Onsager's bound for 32 line charges in a round harmonic trap

32 classical line charges (or point vortices) move in a plane: 2 of kind A (charge q = 3, stiffness s = 1) and 30 of kind B (charge q = 1, stiffness s = 8). A pair at distance r has the energy −qq′ ln r, and the trap gives each particle qsρ²/2, where ρ is its distance from the centre. Enclose the lowest energy E₀.

Bounds are rounded outwards (lower ones down, upper ones up). Percentage gaps come from the printed bounds.

Onsager's idea is to smear each charge over a disc of radius a. By Newton's theorem that can only lower the repulsions, and it adds the self-energy q²(1/8 − ½ ln a). The result is a charged fluid, whose energy is convex in its density, so it can't lie below the fluid's equilibrium.

The fluid. A layer that encloses the charge y balances at ρ² = y/s, and adds (y/2)(1 − ln(y/s)) per unit charge, whose integral is y²(3/8 − ¼ ln(y/s)). Stiffer kinds lie inside, with empty gaps between them.
kind | y | ρ | energy
B | 0 to 30 | 0 to 1.936 | 40.10
A | 30 to 36 | 5.477 to 6 | −247.29
The total is −207.19.

Smearing also raises a particle's trap energy by (1/4)qsa². The two costs are least at a² = q/s, when the disc has the fluid's density, and then total q²(3/8 − ½ ln a). The table uses the unrounded a.
kind | a | cost each | cost in all
A | 1.7321 | 0.90312 | 1.81
B | 0.3536 | 0.89486 | 26.85
Subtracting 28.66 gives E₀ ≥ −235.9.

The best of 300 numerical descents gives −235.9 ≤ E₀ ≤ −224.4. Its particles lie at these ρ:
kind | fluid | crystal | 2a | median distance to the nearest particle of any kind
A | 5.48–6.00 | 2 at 5.60 | 3.46 | 4.05
B | 0.00–1.94 | 4 at 0.39–0.48, 10 at 0.97–1.09, 16 at 1.58–1.70 | 0.71 | 0.62

Overlapping discs account for 0.2% of the gap (uncertified, from unrounded values): 52 BB pairs within 0.71, the closest at 0.61. The rest is the smeared crystal's energy above the fluid's. Relative to Σq² = 48, the gap is 24%. Other shapes, each at its best size, do no better:
smearing | lower bound | gap
hollow rings | −238.2 | 29%
Gaussian clouds | −236.8 | 26%
discs of one radius, 0.442 | −244.8 | 43%